Proving Temple's hypothesis for ¹A₁, ³B₂ and ¹B₂ in He₂H³⁺ (isosceles triangle with apex angle 120°, R = 2.5 bohr)

Two electrons move in the continuum around fixed nuclei: He(1) and He(2) are each a distance R from H, at an angle of 120°, where R = 2.5. In atomic units Ĥ = h₁ + h₂ + 1/r₁₂, with h = −∇²/2 − 2/r_He(1) − 1/r_H − 2/r_He(2). Energies omit the nuclear repulsion, 2·2/2.5 + 4/4.33 ≈ 2.524. The point group is C2v, with He(1) at (0, 2.17, −0.25), H at (0, 0, 1.00) and He(2) at (0, −2.17, −0.25). In each of the sectors ¹A₁ (totally symmetric), ³B₂ (transforming like y) and ¹B₂, the levels are E₀ ≤ E₁ ≤ …, with each multiplet counted once. How much repulsion must a bound on E₁ keep for Temple's inequality to bound E₀?

Bounds are rounded outwards (lower ones and ρ down, upper ones up). Gaps and widths come from the printed numbers, and the gaps are rounded up.

For a normalized ψ of K symmetrized correlated Gaussians, λ = ⟨Ĥ⟩ is an upper bound and r = (Ĥ − λ)ψ is the residual. If λ < ρ ≤ E₁, then (Ĥ − E₀)(Ĥ − ρ) ≥ 0, which gives Temple's E₀ ≥ λ − ‖r‖²/(ρ − λ). Even with half its kinetic energy, h is certified to stay above −6. So with T the electrons' kinetic energy and any s > 0, Ĥ + c ≥ (T + s)/2 for c = 12 + s/2. Dividing the product by Ĥ + c discounts the residual's short wavelengths, and gives the weighted bound E₀ ≥ λ − μ(ρ + c)/(ρ − λ) for a certified μ ≥ 2⟨r|(T + s)⁻¹|r⟩. Both norms are rounded up far enough to cover the rounding of λ.

The states of h below −0.77 are counted by the eigenvalues above 1 of its Birman–Schwinger kernel. Expanding that in 1518 Sturmians, with a bound on the rest, shows that eigenvalue number 18 is at most 0.973, so there are only 17: 8×a₁ + 4×b₂ + 4×b₁ + a₂. Gaussian orbitals |i⟩ approximate those, and 3×b₂ + a₂ + 4×a₁ + 2×b₁ more, marked °, allow for correlation. Bounds on their residuals prove h ≥ Σ eᵢ|i⟩⟨i| − 0.77(1 − P), where P projects on all 27. These are the main ones used below, with their radius about the centre of charge, their mean inverse distance from each kind of centre (which shows where they sit) and their e:

orbital | √⟨r²⟩ | ⟨1/r_He(1)⟩ | ⟨1/r_H⟩ | e
1a₁ | 2.25 | 1.09 | 0.43 | −2.8851
1b₂ | 2.29 | 1.12 | 0.41 | −2.8658
2a₁ | 1.65 | 0.48 | 1.13 | −1.9983
3a₁ | 2.35 | 0.42 | 0.47 | −1.4434
2b₂ | 2.7 | 0.45 | 0.50 | −1.2787
4a₁ | 3.6 | 0.36 | 0.35 | −1.1662
3b₂ | 3.5 | 0.42 | 0.35 | −1.1185
4b₂ | 3.3 | 0.44 | 0.31 | −1.0718
6a₁ | 3.9 | 0.31 | 0.39 | −0.9405
6b₂° | 3.5 | 0.52 | 0.37 | −0.5525
7b₂° | 3.4 | 0.92 | 0.32 | −0.4306

Without repulsion a configuration has its bare energy, the sum of its e. A state with an electron outside P is only known to lie above −2.8851 − 0.77 = −3.6551, a ceiling on every bound from these orbitals. Bazley's projection restores part of the repulsion: by Cauchy–Schwarz, 1/r₁₂ is at least the operator that is (Q r₁₂ Q)⁻¹ on a set Q of configurations and 0 elsewhere, so that replacement lowers every level. A bound is set either by an eigenvalue of the matrix inside Q or by something left outside. Q starts from the lowest two configurations. Each later step adds the lowest one outside if that holds the bound down, and otherwise the one that gains most at that step. The first few give a certificate: with their bare energies D on a diagonal and a rounded matrix M ≥ Q r₁₂ Q, completing squares in D + M⁻¹ − x leaves as many negative ones as there are eigenvalues below x. That is done with the exact M⁻¹ and shown rounded, without terms under 0.0005, and rounding M and x can leave it a little below the table's row for the same configurations. The conclusions use each table's last row, and not these short certificates. Each table also shows how far below λ the two bounds on E₀ fall with that ρ, rounded up.

¹A₁ has 12·13/2 (a₁⊗a₁) + 7·8/2 (b₂⊗b₂) + 6·7/2 (b₁⊗b₁) + 2·3/2 (a₂⊗a₂) = 130 configurations. With K = 128 (26 s), λ = −5.5094602, ‖r‖² = 0.0873, s = 2, c = 13 and μ = 1.44×10⁻⁶.

added to Q | its bare energy | ρ set by | ρ | ρ − λ | Temple gap | weighted gap
nothing |  | (1b₂)² | −5.732 | −0.2225398 | no bound | no bound
(1a₁)² | −2.8851 − 2.8851 = −5.7702 | Q's matrix | −5.399 | 0.1104602 | 0.791 | 0.0000991
(1b₂)² | −2.8658 − 2.8658 = −5.7316 | 1a₁ 2a₁ | −4.884 | 0.6254602 | 0.140 | 0.0000187
1a₁ 2a₁ | −2.8851 − 1.9983 = −4.8834 | Q's matrix | −4.863 | 0.6464602 | 0.136 | 0.0000182
1b₂ 4b₂ | −2.8658 − 1.0718 = −3.9376 | Q's matrix | −4.857 | 0.6524602 | 0.134 | 0.0000180
1b₂ 7b₂° | −2.8658 − 0.4306 = −3.2964 | Q's matrix | −4.850 | 0.6594602 | 0.133 | 0.0000178
1a₁ 4a₁ | −2.8851 − 1.1662 = −4.0513 | Q's matrix | −4.843 | 0.6664602 | 0.131 | 0.0000177
all 130 |  | Q's matrix | −4.786 | 0.7234602 | 0.121 | 0.0000164

In this order it takes one configuration to lift ρ above λ. For the first three, with x = −4.875:

rows of M | rows of M⁻¹, to four decimals | diagonal of D + M⁻¹ − x
2.70  −1.57  0.09 | 0.5615  0.3311  0.0403 | −0.3337
−1.57  2.72  −0.47 | 0.3311  0.5747  0.0921 | −0.2819
0.09  −0.47  2.61 | 0.0403  0.0921  0.3983 | 0.3899

The quadratic form is about 0.390(v₃ + 0.103v₁ + 0.236v₂)² − 0.338(v₁ − 0.952v₂)² + 0.0025v₂². Outside Q nothing is below 1a₁ 3a₁ at −4.3285, so E₁ ≥ −4.875, against the table's −4.863.

³B₂ has 12·7 (a₁⊗b₂) + 6·2 (b₁⊗a₂) = 96 configurations. With K = 128 (22 s), λ = −5.50896820, ‖r‖² = 0.0828, s = 2, c = 13 and μ = 9.82×10⁻⁷.

added to Q | its bare energy | ρ set by | ρ | ρ − λ | Temple gap | weighted gap
nothing |  | 1b₂ 2a₁ | −4.865 | 0.64396820 | 0.129 | 0.00001241
1a₁ 1b₂ | −2.8851 − 2.8658 = −5.7509 | 1b₂ 2a₁ | −4.865 | 0.64396820 | 0.129 | 0.00001241
1b₂ 2a₁ | −2.8658 − 1.9983 = −4.8641 | Q's matrix | −4.500 | 1.00896820 | 0.0821 | 0.00000828
1a₁ 2b₂ | −2.8851 − 1.2787 = −4.1638 | Q's matrix | −4.496 | 1.01296820 | 0.0818 | 0.00000825
2a₁ 3b₂ | −1.9983 − 1.1185 = −3.1168 | Q's matrix | −4.492 | 1.01696820 | 0.0815 | 0.00000822
2a₁ 2b₂ | −1.9983 − 1.2787 = −3.2770 | Q's matrix | −4.489 | 1.01996820 | 0.0812 | 0.00000820
2a₁ 6b₂° | −1.9983 − 0.5525 = −2.5508 | Q's matrix | −4.487 | 1.02196820 | 0.0811 | 0.00000819
all 96 |  | Q's matrix | −4.476 | 1.03296820 | 0.0802 | 0.00000811

Dropping the repulsion already gives ρ > λ. For the first three, with x = −4.498:

rows of M | rows of M⁻¹, to four decimals | diagonal of D + M⁻¹ − x
4.29  −0.39  0.09 | 0.2361  0.0326  −0.0020 | −1.0168
−0.39  2.80  −0.45 | 0.0326  0.3697  0.0500 | 0.0036
0.09  −0.45  3.27 | −0.0020  0.0500  0.3127 | 0.6469

The quadratic form is about −1.017(v₁ − 0.032v₂ + 0.002v₃)² + 0.647(v₃ + 0.077v₂)² + 0.0008v₂². Outside Q nothing is below 1b₂ 3a₁ at −4.3092, so E₁ ≥ −4.498, against the table's −4.496.

¹B₂ has 12·7 (a₁⊗b₂) + 6·2 (b₁⊗a₂) = 96 configurations. With K = 256 (74 s), λ = −4.7248459, ‖r‖² = 0.0633, s = 2, c = 13 and μ = 2.73×10⁻⁶.

added to Q | its bare energy | ρ set by | ρ | ρ − λ | Temple gap | weighted gap
nothing |  | 1b₂ 2a₁ | −4.865 | −0.1401541 | no bound | no bound
1a₁ 1b₂ | −2.8851 − 2.8658 = −5.7509 | Q's matrix | −4.863 | −0.1381541 | no bound | no bound
1b₂ 2a₁ | −2.8658 − 1.9983 = −4.8641 | Q's matrix | −4.449 | 0.2758459 | 0.230 | 0.0000847
1a₁ 2b₂ | −2.8851 − 1.2787 = −4.1638 | Q's matrix | −4.441 | 0.2838459 | 0.224 | 0.0000824
1a₁ 4b₂ | −2.8851 − 1.0718 = −3.9569 | Q's matrix | −4.436 | 0.2888459 | 0.220 | 0.0000810
1a₁ 3b₂ | −2.8851 − 1.1185 = −4.0036 | Q's matrix | −4.433 | 0.2918459 | 0.217 | 0.0000802
1b₂ 6a₁ | −2.8658 − 0.9405 = −3.8063 | Q's matrix | −4.431 | 0.2938459 | 0.216 | 0.0000797
all 96 |  | Q's matrix | −4.405 | 0.3198459 | 0.198 | 0.0000734

In this order it takes two configurations to lift ρ above λ. For the first three, with x = −4.441:

rows of M | rows of M⁻¹, to four decimals | diagonal of D + M⁻¹ − x
1.127  −0.281  −0.066 | 0.9158  0.1054  0.0367 | −0.3941
−0.281  2.629  −0.541 | 0.1054  0.4062  0.0709 | −0.0169
−0.066  −0.541  3.198 | 0.0367  0.0709  0.3254 | 0.6026

The quadratic form is about 0.603(v₃ + 0.061v₁ + 0.118v₂)² − 0.396(v₁ − 0.255v₂)² + 0.0006v₂². Outside Q nothing is below 1b₂ 3a₁ at −4.3092, so E₁ ≥ −4.441.

Below, E₀ is enclosed by λ and the smallest gap. Separate Ritz calculations bound E₁ from above. The width of E₀'s enclosure is given relative to the ionization energy (the ion's ground energy, from a separate trial function, less this level's upper bound: −2.884 + 5.509 = 2.625 for ¹A₁, −2.884 + 5.508 = 2.624 for ³B₂, −2.884 + 4.724 = 1.840 for ¹B₂).

sector | leading configurations of E₀ → E₁ (uncertified) | E₀ | width | E₁ | E₁ − E₀
¹A₁ | (1a₁)² (52%) → (1b₂)² (39%) | [−5.5094766, −5.5094602] | 0.00062% | [−4.786, −4.723] | [0.723, 0.787]
³B₂ | 1a₁ 1b₂ (over 99%) → 1b₂ 2a₁ (98%) | [−5.50897631, −5.50896820] | 0.00031% | [−4.476, −4.469] | [1.032, 1.040]
¹B₂ | 1a₁ 1b₂ (76%) → 1b₂ 2a₁ (73%) | [−4.7249193, −4.7248459] | 0.0040% | [−4.405, −4.361] | [0.319, 0.364]

The second Ritz value of ψ's Gaussians, −4.720 in ¹A₁ and −4.465 in ³B₂, is above E₁ and would be a false ρ. The lowest triplet is ³B₂, as the same methods give ³A₁ ≥ −4.4946, ³B₁ ≥ −3.9843 and ³A₂ ≥ −3.9673.